Free energy of the attractive lattice gas on the square lattice

The infinite square lattice has a site at each integer (x,y). Bonds join sites that differ by (1,0) or (0,1). Each site holds n = 0 or 1 particles. The Boltzmann weight has a factor (5/2)^(nᵢnⱼ) for each bond and (1/6)^nᵢ for each site. Bound κ = lim Z^(1/N), where Z sums these weights on a rectangle of N sites with free boundaries. The free energy per site is −kT ln κ.

Bounds are rounded outwards (lower ones down, upper ones up), and the gaps between them come from the printed numbers.

Let λₙ and μₙ be the growth factors of Z per row on an open strip and on a cylinder, with rows of n sites. Building Z column by column instead uses a matrix S that is symmetric, because the weights are mirror symmetric. It is also positive semidefinite, by Schur's product theorem, since the matrix of weights along a bond of a row is. Rayleigh's principle for S, with half of a strip as trial vector, gives κ^(n−m) ≥ λₙ/λₘ for any m < n, and tr Sⁿ gives κⁿ ≤ μₙ (Calkin–Wilf).

Each growth factor is the top eigenvalue of a transfer matrix T. Rows equivalent under spatial symmetry form one class. Entry (i, j) sums the weights of all rows of class j that can follow one of class i.

Strip of 1, on 0, 1: 12T = [12 2; 12 5], so λ₁ = (17 + √145)/24 ≈ 1.2101.
Strip of 2, on 00, 01, 11: 288T = [288 96 20; 288 168 50; 288 240 125] maps (27, 36, 50) to (12232, 16324, 22666), so 12232/27 ≤ 288λ₂ ≤ 16324/36. Numerically, λ₂ ≈ 1.5736.
Cylinder of 2, joined both ways round, on 00, 01, 11: 576T = [576 192 100; 576 336 250; 576 480 625] maps (2, 3, 5) to (2228, 3410, 5717), so 2228/2 ≤ 576μ₂ ≤ 5717/5. Numerically, μ₂ ≈ 1.9643.
Strip of 3, on 000, 001, 010, 011, 101, 111: 6912T = [6912 2304 1152 960 192 200; 6912 4032 1152 1680 480 500; 6912 2304 2880 2400 192 500; 6912 4032 2880 4200 480 1250; 6912 5760 1152 2400 1200 1250; 6912 5760 2880 6000 1200 3125] maps (14, 19, 20, 28, 26, 40) to (203456, 275936, 290336, 411056, 377648, 588008), so 290336/20 ≤ 6912λ₃ ≤ 588008/40. Numerically, λ₃ ≈ 2.1082.
Cylinder of 3, on 000, 001, 011, 111: 13824T = [13824 6912 2880 1000; 13824 10368 5760 2500; 13824 13824 10800 6250; 13824 17280 18000 15625] maps (13, 20, 32, 55) to (465112, 708892, 1145542, 1960687), so 708892/20 ≤ 13824μ₃ ≤ 1145542/32. Numerically, μ₃ ≈ 2.5800.
Cylinder of 4, on 0000, 0001, 0011, 0101, 0111, 1111: 331776T = [331776 221184 92160 18432 38400 10000; 331776 304128 161280 32256 81600 25000; 331776 387072 282240 46080 168000 62500; 331776 387072 230400 66816 168000 62500; 331776 470016 403200 80640 330000 156250; 331776 552960 576000 115200 600000 390625] maps (2, 3, 5, 5, 8, 14) to (2327264, 3546416, 5685368, 5529848, 9320300, 16047182), so 5529848/5 ≤ 331776μ₄ ≤ 3546416/3. Numerically, μ₄ ≈ 3.4849.

Each eigenvalue lies between a Rayleigh quotient and the largest ratio (Tv)ᵢ/vᵢ of a positive vector (Collatz–Wielandt), and what follows uses those enclosures unrounded, or the exact values. The table skips some odd n, takes the best m, and gives the least gap so far in ln κ over the estimated entropy, Δ ≈ 0.631 per site.
n | m | κ ≥ | κ ≤ | gap/Δ | time
2 | 1 | 1.3004 | 1.4016 | 12% | <0.01 s
3 | 2 | 1.3396 | 1.3716 | 3.7% | <0.01 s
4 | 3 | 1.3554 | 1.3664 | 1.3% | <0.01 s
5 | 4 | 1.3614 | 1.3653 | 0.45% | <0.01 s
6 | 5 | 1.3636 | 1.3650 | 0.16% | <0.01 s
8 | 7 | 1.36469 | 1.36486 | 0.020% | <0.01 s
10 | 9 | 1.364827 | 1.364848 | 0.0024% | 0.01 s
12 | 11 | 1.3648440 | 1.3648466 | 0.00030% | 0.04 s
14 | 13 | 1.36484617 | 1.36484649 | 3.7×10⁻⁵% | 0.2 s
16 | 15 | 1.364846436 | 1.364846475 | 4.5×10⁻⁶% | 0.7 s

The trial vector may also weight the states 0, 1 along each side of the strip: (3, 5) lifts √(λ₃/λ₁) from 1.31992 to 1.36456, and (2, 3) lifts √(λ₅/λ₃) from 1.35847 to 1.36466.

Altogether 0.311041921 ≤ ln κ ≤ 0.311041950. With all weights raised to the powers 1 ∓ 0.0005, μ₁₆ gives κ ≤ 1.365064894 and κ ≤ 1.364628142. As ln κ is convex in that power, chords to κ ≥ 1.364846436 bound its slope, the mean log weight per site: −0.32010 ≤ ⟨ln w⟩ ≤ −0.31990. So the entropy has 0.63094 ≤ ln κ − ⟨ln w⟩ ≤ 0.63115.